Closing an energy window from both sides: 10 electrons in 8 orbitals of S₄ as a flat ring with equal angles and spacing 1.95 Å

S₄, as a flat ring with equal angles and spacing 1.95 Å. It lies in the xy plane. We keep 10 electrons in 8 localized ROHF/cc-pVDZ orbitals of the triplet, and freeze the other 54. Filled in the mean field: 1 = σ(S1–S2), 2 = σ(S2–S3), 3 = sp(S4), 4 = pz(S2) − pz(S4). Half filled: 5 = pz(S1) − pz(S2) + pz(S3) − pz(S4), 6 = sp(S1) + px(S2) − sp(S3) + px(S4). Empty: 7 = σ*(S2–S1–S4), 8 = σ*(S2–S3–S4).

H = Σ h_pq E_pq + ½ Σ (pq|rs)(E_pq E_rs − δ_qr E_ps), where E_pq = a_p†a_q + b_p†b_q, and a and b annihilate up and down electrons. Our bounds are for this finite model, defined by these rounded integrals, with h_pq = h_qp, (pq|rs) = (qp|rs) = (rs|pq) and all others zero. Repulsion integrals under 10 were replaced by their mean field. All energies are in millihartree.
h11 = −3689, h22 = −3689, h33 = −3207, h44 = −3034, h55 = −2712, h66 = −2744, h77 = −2683, h88 = −2683, h12 = −184, h13 = 32, h16 = −32, h17 = −173, h18 = −58, h23 = 32, h26 = 32, h27 = −58, h28 = −173, h37 = 22, h38 = 22, h45 = 21, h78 = −87
(11|11) = 600, (11|22) = 347, (11|33) = 200, (11|44) = 307, (11|55) = 291, (11|66) = 307, (11|77) = 400, (11|88) = 273, (22|22) = 600, (22|33) = 200, (22|44) = 307, (22|55) = 291, (22|66) = 307, (22|77) = 273, (22|88) = 400, (33|33) = 574, (33|44) = 310, (33|55) = 269, (33|66) = 290, (33|77) = 253, (33|88) = 253, (44|44) = 328, (44|55) = 281, (44|66) = 277, (44|77) = 276, (44|88) = 276, (55|55) = 279, (55|66) = 262, (55|77) = 275, (55|88) = 275, (66|66) = 290, (66|77) = 279, (66|88) = 279, (77|77) = 375, (77|88) = 244, (88|88) = 375
(12|12) = 13, (14|14) = 13, (16|16) = 29, (17|17) = 62, (24|24) = 13, (26|26) = 29, (28|28) = 62, (34|34) = 41, (35|35) = 28, (36|36) = 38, (37|37) = 17, (38|38) = 17, (45|45) = 74, (67|67) = 32, (68|68) = 32
(11|12) = 20, (11|16) = 14, (11|26) = 17, (11|27) = 25, (11|28) = 56, (11|36) = −15, (11|37) = −11, (11|45) = −51, (11|67) = −45, (11|68) = 26, (11|78) = 21, (22|12) = 20, (22|16) = −17, (22|17) = 56, (22|18) = 25, (22|26) = −14, (22|36) = 15, (22|38) = −11, (22|45) = −51, (22|67) = −26, (22|68) = 45, (22|78) = 21, (33|16) = 26, (33|26) = −26, (33|45) = 109, (33|67) = 70, (33|68) = −70, (33|78) = −30, (44|12) = 11, (44|17) = 28, (44|28) = 28, (66|17) = 11, (66|28) = 11, (77|16) = 12, (77|17) = −28, (77|27) = 13, (77|28) = 33, (77|36) = −16, (77|37) = −15, (77|45) = −11, (77|67) = −13, (88|17) = 33, (88|18) = 13, (88|26) = −12, (88|28) = −28, (88|36) = 16, (88|38) = −15, (88|45) = −11, (88|68) = 13
(16|17) = −25, (16|26) = −13, (16|45) = 21, (16|67) = 13, (16|68) = −18, (17|18) = 10, (17|28) = 14, (17|45) = −24, (17|67) = −11, (17|68) = 16, (26|28) = 25, (26|45) = −21, (26|67) = −18, (26|68) = 13, (27|28) = 10, (28|45) = −24, (28|67) = −16, (28|68) = 11, (34|35) = 34, (36|37) = 23, (36|38) = −23, (37|38) = −13, (45|67) = 37, (45|68) = −37, (45|78) = −11, (67|68) = −24

We want a narrow window on the energy E of the lowest triplet. Is the lower bound or the trial state more at fault? The variational 2-RDM (two-electron reduced density matrix) lower bound, or bootstrap, is a semidefinite program. Its unknowns are the one- and two-body moments (expectation values), and it minimizes ⟨H⟩ under conditions that the true state meets. The moments that it finds, the minimizer, need not be those of any state. They can be taken real, and averaged over spin rotations and the changes of orbitals' signs that leave H unchanged. For an open shell, averaging over rotations makes the program smaller but the bound weaker. We start with the sum rules ⟨N⟩ = 10, ⟨E_pq N⟩ = 10⟨E_pq⟩ and ⟨S²⟩ = 2, and with ⟨O†O⟩ ≥ 0 for every O that removes two electrons (the P condition), adds two (Q) or moves one (G). At each step we try further conditions, going on to larger ones, up to a limit, if none gains much. We shortlist them by their results, and from that list keep the cheapest that gains at least two thirds as much as the best. We then try some larger trial states, and take the smallest that would gain more than that condition did. As if full CI were out of reach, we allow at most 1285 coefficients.

For orbital 1, say, α1 = a1†a1, β1 = b1†b1, α1′ = 1 − α1, n1 = E11, m1 = 2 − n1, q1 = n1 − 1, S1 is its spin, and z1 and s1 project on zero and single occupation. A configuration lists the number of electrons in each orbital. The upper bound comes from a cheap configuration-interaction (CI) trial state, here CI in the configurations 22221100, 22212010, 22212001, 02221120, 20221102, 12212110, 21212101, 21221110, 12221101, 21221011 and 12221011, at −19393.528. Its main configurations, with their weights rounded down, are 22221100 97.7%, 22212010 0.78%, 22212001 0.78%, 02221120 0.15%, 20221102 0.15%, 12212110 0.08%. We start from the minimizer's likeliest configuration, and add others, now and later, in order of their gains in perturbation theory. Numbers are computed in floating point unless they are called proved. Proved bounds are rounded outwards. Unproved energies and gains can be off by 1 in their last digit, as we round them so that they add up. Working uses the printed numbers, an expectation value given without working uses the unrounded moments, and a 0 may be a small number rounded.

Step 1. P, Q and G give −19403.769, which leaves a gap of 10.241. We show a few of the moments, rounded, in units of 10⁻⁴. We mostly pick ones that differ a lot from the trial state's, or that a test below depends on.
moment | meaning | trial state | minimizer
q6 | excess electrons in orbital 6 | −164 | −305
s5 | orbital 5 singly occupied | 9826 | 9633
s6 | orbital 6 singly occupied | 9836 | 9644
z1 | σ(S1–S2) empty | 15 | 42
m1q6 | holes in σ(S1–S2) times excess electrons in orbital 6 | −4 | 53
S1·S4 | spin correlation of σ(S1–S2) and orbital 4 | 0 | 20
E71² | a pair from σ(S1–S2) to σ*(S2–S1–S4) | −778 | −1139
Against the trial state, the minimizer changes the terms of H that move no electrons by +12.50. Among the others, it saves most on moving a pair from σ(S1–S2) to σ*(S2–S1–S4) (−2.24), then a pair from σ(S2–S3) to σ*(S2–S3–S4) (−2.24), then two electrons from σ(S1–S2) and orbital 4 to orbitals 5 and 6 (−1.44).

Erdahl's T1 condition is ⟨O†O + OO†⟩ ≥ 0 for any sum O of products of three annihilators. The three-body terms cancel. T2 is like T1, but for products of a creator followed by two annihilators. The negative eigenvalues of the whole T1 matrix, over spin orbitals, add up to −1374 in those units, with most weight on products of the orbitals 167 (11%), 268 (11%), 457 (5%) and 458 (5%). Those of T2 add up to −5125, led by 7†68 (2%), 8†67 (2%), 1†16 (2%) and 2†26 (2%).

To find the numbered tests, we scan thousands of simple inequalities at the minimizer, and pick a few that it breaks, favouring short ones with a large estimated gain.

(1) X = α4′ + α6 + β6 − α1′ − α2′ takes integer values, so X(X − 1) ≥ 0.
⟨½X(X − 1)⟩ = ⟨α1′ + α2′ + α1′α2′ − α1′α4′ − α1′α6 − α1′β6 − α2′α4′ − α2′α6 − α2′β6 + α4′α6 + α4′β6 + α6β6⟩ = 56 + 56 + 3 − 29 − 44 − 39 − 29 − 44 − 39 + 18 + 13 + 25 = −53, which is impossible. The trial state gives 7.9.

(2) The spin of orbital 4 can couple to σ(S1–S2) only while that holds one electron, and S1·S4 is −¾ in a singlet and ¼ in a triplet. So S1·S4 ≤ ¼ s1.
⟨¼ s1 − S1·S4⟩ = ¼(28) − 20 = −13, which is impossible. The trial state gives 4.3.

Braces limit O to some orbitals. Three sets in braces give the orbitals for each of O's three factors. We can ask that a few orbitals have a positive reduced density matrix, with only the electron numbers and spins that the other orbitals can complete. Its higher moments are new unknowns, shared with any other condition on those orbitals.
A condition's cost is its number of Lagrange multipliers: one for an equation or inequality, and r(r + 1)/2 for each spin block with r rows, which makes 6304 for P, Q and G. Its least eigenvalue is that of its matrix at the current minimizer, in the moments' units, with a row for each distinct product of operators. Its gain is the rise in the bound when we add it and solve again. A density matrix has a row for each allowed state. Higher moments are chosen to make the least eigenvalue as large as possible, even where kept conditions share them.
To search for good orbitals for a type of condition, we estimate the gains of many choices, solve with up to three of the most promising, and list the best. Other candidates may just take the orbitals of a numbered test. In all we solve with 16 conditions, and list 9. From a long list like this one we also drop some at random, but never the best of all.
condition | cost | least eigenvalue | gain
(1) alone | 1 | – | 0.096
density matrix of {1,4} | 15 | −6.5 | 0.046
(2) for every choice of orbitals | 56 | – | 0.232
T2 on {7,8}†{5,6}{7,8} | 172 | −48 | 0.275
T1 on {1,6,7,8} | 220 | −27 | 0.238
T1 on {1,2,6,7,8} | 875 | −47 | 1.163
density matrix of {2,6,7,8} | 879 | −2.3 | 1.514
density matrix of {1,2,4,6} | 879 | −0.70 | 0.260
T2 on {2,4,5,7,8}†{2,6}{6,7,8} | 1865 | −55 | 0.559
We keep T1 on {1,2,6,7,8}, and the gap falls to 9.078.

We can also lower the upper bound. The trial state has 23 coefficients, one for each spin-adapted configuration, and we try some with more.
trial state | coefficients | fall in energy
the same CI with 02221210 and 20221201 added | 25 | 0.912
multireference CISD (up to two electrons moved from 22221100 or 22212010) | 456 | 4.898
multireference CISD (up to two electrons moved from 22221100, 22212010 or 22212001) | 489 | 4.975
CISDT (up to three electrons moved from 22221100) | 894 | 4.897
We move to multireference CISD (up to two electrons moved from 22221100 or 22212010), at −19398.426, and the gap falls to 4.180.

Step 2.
moment | meaning | trial state | minimizer
s5 | orbital 5 singly occupied | 9814 | 9714
m4n8 | holes in orbital 4 times electrons in σ*(S2–S3–S4) | 86 | 183
n7n8 | electrons in σ*(S2–S1–S4) times electrons in σ*(S2–S3–S4) | 15 | 162
S4·S5 | spin correlation of orbital 4 and orbital 5 | 0 | −35
E82² | a pair from σ(S2–S3) to σ*(S2–S3–S4) | −832 | −1060

The negative eigenvalues of T1 add up to −877, led by 157 (7%), 258 (7%), 466 (7%) and 457 (6%). Those of T2 add up to −3881, led by 5†46 (2%), 1†16 (2%), 2†26 (2%) and 7†66 (1%).

(3) Let T = S4 + S5, the spin of orbitals 4 and 5, and R = S − T. They must couple to spin 1, so T·S = ½(S² + T² − R²) is 0 if T² = 0, and otherwise has these ranges: T² = ¾, −½ to 1; T² = 2, −1 to 2. So 4 T² − 3 T·S ≥ 0.
⟨T²⟩ = ⟨¾ s4 + ¾ s5 + 2 S4·S5⟩ = ¾(161) + ¾(9714) + 2(−35) ≈ 7336
⟨T·R⟩ = ⟨S1·S4 + S2·S4 + S3·S4 + S4·S6 + S4·S7 + S4·S8 + S1·S5 + S2·S5 + S3·S5 + S5·S6 + S5·S7 + S5·S8⟩ = 15 + 15 + 4 + (−21) + 38 + 38 + 10 + 10 + 5 + 2444 + 14 + 14 = 2586
With T·S = T² + T·R, ⟨4 T² − 3 T·S⟩ = ⟨T² − 3 T·R⟩ = 7336 − 3(2586) = −422, which is impossible. The trial state gives 0.

(4) X = β5 + α8 − α2′ − β4′ takes integer values, so X(X − 1) ≥ 0.
⟨½X(X − 1)⟩ = ⟨α2′ + β4′ + α2′β4′ − α2′β5 − α2′α8 − β4′β5 − β4′α8 + β5α8⟩ = 50 + 104 + 11 − 38 − 45 − 103 − 59 + 63 = −17, which is impossible. The trial state gives 20.2. Mixing in 17/37.2 ≈ 46% of the trial state would repair it, so alone it can close at most that much of the gap.

T2′ extends T2 by letting each of its two squares add its own single annihilators, on any of the same orbitals, to O.
We solve with 21 conditions, and list 9.
condition | cost | least eigenvalue | gain
(4) alone | 1 | – | 0.065
(3) alone | 1 | – | 0.591
(3) for every choice of orbitals | 28 | – | 0.593
density matrix of {2,4,5,8} | 879 | −0.62 | 0.335
density matrix of {2,6,7,8} | 879 | −0.86 | 0.674
T1 on {1,2,4,5,6,7,8} | 6958 | −45 | 0.807
T2′ on {1,2,6,7,8} | 10455 | −34 | 1.197
all of T1 | 15792 | −46 | 1.230
T2′ on {1,2,3,6,7,8}†{1,6,7,8}{4,5,6,7} | 20101 | −67 | 1.319
We keep T2′ on {1,2,6,7,8}, and the gap falls to 2.983.

trial state | coefficients | fall in energy
the same CI with 20212102, 22012201 and 00221122 added | 459 | 0.052
the same CI with 20212102, 22012201, 00221122, 11212201, 02212201, 10212112, 20212201 and 01212121 added | 470 | 0.089
multireference CISD (up to two electrons moved from 22221100, 22212010 or 22212001) | 489 | 0.077
CI with at most four singly occupied orbitals | 1260 | −0.135
The condition gained more, so the trial state stays.

Step 3.
moment | meaning | trial state | minimizer
z3 | sp(S4) empty | 9 | 21
S3·S5 | spin correlation of sp(S4) and orbital 5 | 0 | 7
S4·S5 | spin correlation of orbital 4 and orbital 5 | 0 | −33
S6·S7 | spin correlation of orbital 6 and σ*(S2–S1–S4) | −7 | −30
E82² | a pair from σ(S2–S3) to σ*(S2–S3–S4) | −832 | −1007
Against the trial state, the minimizer changes the terms of H that move no electrons by +5.87. Among the others, it saves most on moving a pair from σ(S2–S3) to σ*(S2–S3–S4) (−1.08), then a pair from σ(S1–S2) to σ*(S2–S1–S4) (−1.07), then an electron from σ*(S2–S1–S4) to σ*(S2–S3–S4) (−0.75).

The negative eigenvalues of T1 add up to −573, led by 466 (8%), 157 (8%), 258 (8%) and 457 (5%). Those of T2 add up to −2097, led by 5†46 (3%), 7†66 (3%), 8†66 (3%) and 6†57 (2%).

(5) W = S3·S7 − 3 S3·S5 vanishes unless sp(S4) has an unpaired electron. If only orbital 7 has one too, W ≥ −¾, and if only 5 has, W ≥ −¾. If both have, W is −½ in the quartet and ½ ± ½√13 in the doublets. So, rounding down, W ≥ −(11/8) s3.
⟨(11/8) s3 + S3·S7 − 3 S3·S5⟩ = (11/8)(1) + 1 − 3(7) ≈ −18.6, which is impossible. The trial state gives 0.4.

(6) This tests the amplitude for moving an electron from orbital 4 to orbital 5 with the T2 operators u = b3†a3b4 and v = b3†a3b5, writing (u,v) for ⟨u†v + vu†⟩.
(u,u) = ⟨α3β3′β4 + α3′β3β4′⟩ = ⟨β3′ − α3′β3′ + α3′β4′ − β3′β4′⟩ = 22 − 21 + 3 − 5 = −1, which is already impossible
(v,v) = ⟨α3β3′β5 + α3′β3β5′⟩ = ⟨α3′ − α3′β3′ − α3′β5 + β3′β5⟩ = 22 − 21 − 16 + 12 = −3, which is already impossible
(u,v) = ⟨−b5†b4α3′ + b5†b4β3′⟩ = −4 + 7 = 3
For O = u − v, (O,O) = −1 + (−3) − 2(3) = −10, which is impossible. The trial state gives 0.3.

Three-positivity is ⟨O†O⟩ ≥ 0 for every O with terms of degree one and three, with the three-body moments as new unknowns.
We solve with 10 conditions, and list 8.
condition | cost | least eigenvalue | gain
(6) alone | 1 | – | 0.030
(5) alone | 1 | – | 0.021
(5) for every choice of orbitals | 336 | – | 0.029
T2 on {3,4,5} | 423 | −12 | 0.034
density matrix of {3,4,5,7} | 879 | −0.33 | 0.102
three-positivity on {3,4,5,7} | 5732 | −7.4 | 0.077
all of T1 | 15792 | −37 | 0.769
T2′ on {1,2,3,6,7,8}†{1,6,7,8}{4,5,6,7} | 20101 | −49 | 0.723
We keep all of T1, and the gap falls to 2.214.

trial state | coefficients | fall in energy
the same CI with 20212102, 22012201 and 00221122 added | 459 | 0.052
the same CI with 20212102, 22012201, 00221122, 11212201, 02212201, 10212112, 20212201 and 01212121 added | 470 | 0.089
multireference CISD (up to two electrons moved from 22221100, 22212010 or 22212001) | 489 | 0.077
The condition gained more, so the trial state stays.

Step 4.
moment | meaning | trial state | minimizer
z3 | sp(S4) empty | 9 | 19
n7n8 | electrons in σ*(S2–S1–S4) times electrons in σ*(S2–S3–S4) | 15 | 80
S4·S5 | spin correlation of orbital 4 and orbital 5 | 0 | −14
E82² | a pair from σ(S2–S3) to σ*(S2–S3–S4) | −832 | −965
E53E34 | electrons from sp(S4) to orbital 5 and from orbital 4 to sp(S4) | 1 | 17

The whole T1 matrix has hardly any negative part. The negative eigenvalues of T2 add up to −850, led by 4†46 (3%), 3†35 (2%), 4†17 (2%) and 4†28 (2%).

(7) This tests the spins and occupations of sp(S4) and orbital 5 with the T2′ operators u = b3†a3b5, v = b3†a3b4 and w = α3′a5.
(u,u) = ⟨α3β3′β5 + α3′β3β5′⟩ = ⟨α3′ − α3′β3′ − α3′β5 + β3′β5⟩ = 20 − 19 − 15 + 10 = −4, which is already impossible
(v,v) = ⟨α3β3′β4 + α3′β3β4′⟩ = ⟨β3′ − α3′β3′ + α3′β4′ − β3′β4′⟩ = 20 − 19 + 2 − 4 = −1, which is already impossible
(w,w) = ⟨α3′α5 + α3′α5′⟩ = ⟨α3′⟩ = 20
(u,v) = ⟨−b5†b4α3′ + b5†b4β3′⟩ = −3 + 6 = 3
(u,w) = ⟨−a3†b5†b3a5⟩ = 5
(v,w) = ⟨−a5†b3†b4a3⟩ = −3
For O = 6u − 4v − w, (O,O) = 36(−4) + 16(−1) + 20 − 48(3) − 12(5) + 8(−3) = −368, which is impossible. The trial state gives 17.1.

We solve with 7 conditions, and list 6.
condition | cost | least eigenvalue | gain
(7) alone | 1 | – | 0.041
(7) with any coefficients | 6 | −7.1 | 0.043
T1 on {1,2,3,4,5,6,7} | 6958 | 0.74 | 0.000
T2 on {1,2,3,4,5} | 9150 | −13 | 0.060
T2′ on {1,2,3,6,7,8}†{1,6,7,8}{4,5,6,7} | 20101 | −33 | 0.259
three-positivity on {1,2,3,4,5} | 21330 | −7.0 | 0.095
We keep T2′ on {1,2,3,6,7,8}†{1,6,7,8}{4,5,6,7}, and the gap falls to 1.955.

trial state | coefficients | fall in energy
the same CI with 20212102, 22012201 and 00221122 added | 459 | 0.052
the same CI with 20212102, 22012201, 00221122, 11212201, 02212201, 10212112, 20212201 and 01212121 added | 470 | 0.089
multireference CISD (up to two electrons moved from 22221100, 22212010 or 22212001) | 489 | 0.077
The condition gained more, so the trial state stays.

We stop here, at our limit of four steps.

These four additions cost 47223. Leaving out each addition in turn would lose 0.000, 0.509, 0.305 and 0.259. So T1 on {1,2,6,7,8} could now be dropped. For comparison, with the last trial state, P, Q and G would leave 2.950 with all of T1 at a cost of 15792, or 0.454 with all of T2′ at a cost of 164856.

For the member of the multiplet with Sz = S, which S₊ annihilates, instead of the average over rotations, P, Q and G alone would cost 18200 and leave an energy gap of 1.773.

For the conditions that we kept, the Lagrange multipliers write H as a constant plus terms with nonnegative expectation values (a sum-of-squares certificate, too long to print). Rounding them and the trial state, checking in exact arithmetic and rounding the result outwards proves −19400.382 ≤ E ≤ −19398.425.
Evaluating the certificate in the trial state shows where the remaining gap is, rounded so as to add up: 0.001 in P, 0.312 in Q, 0.684 in G, 0.274 in T2′ on {1,2,6,7,8}, 0.464 in all of T1 and 0.220 in T2′ on {1,2,3,6,7,8}†{1,6,7,8}{4,5,6,7}. The other condition has under 0.001. Full CI, which is affordable here, gives −19398.582, so 0.156 of the gap is the trial state's own error.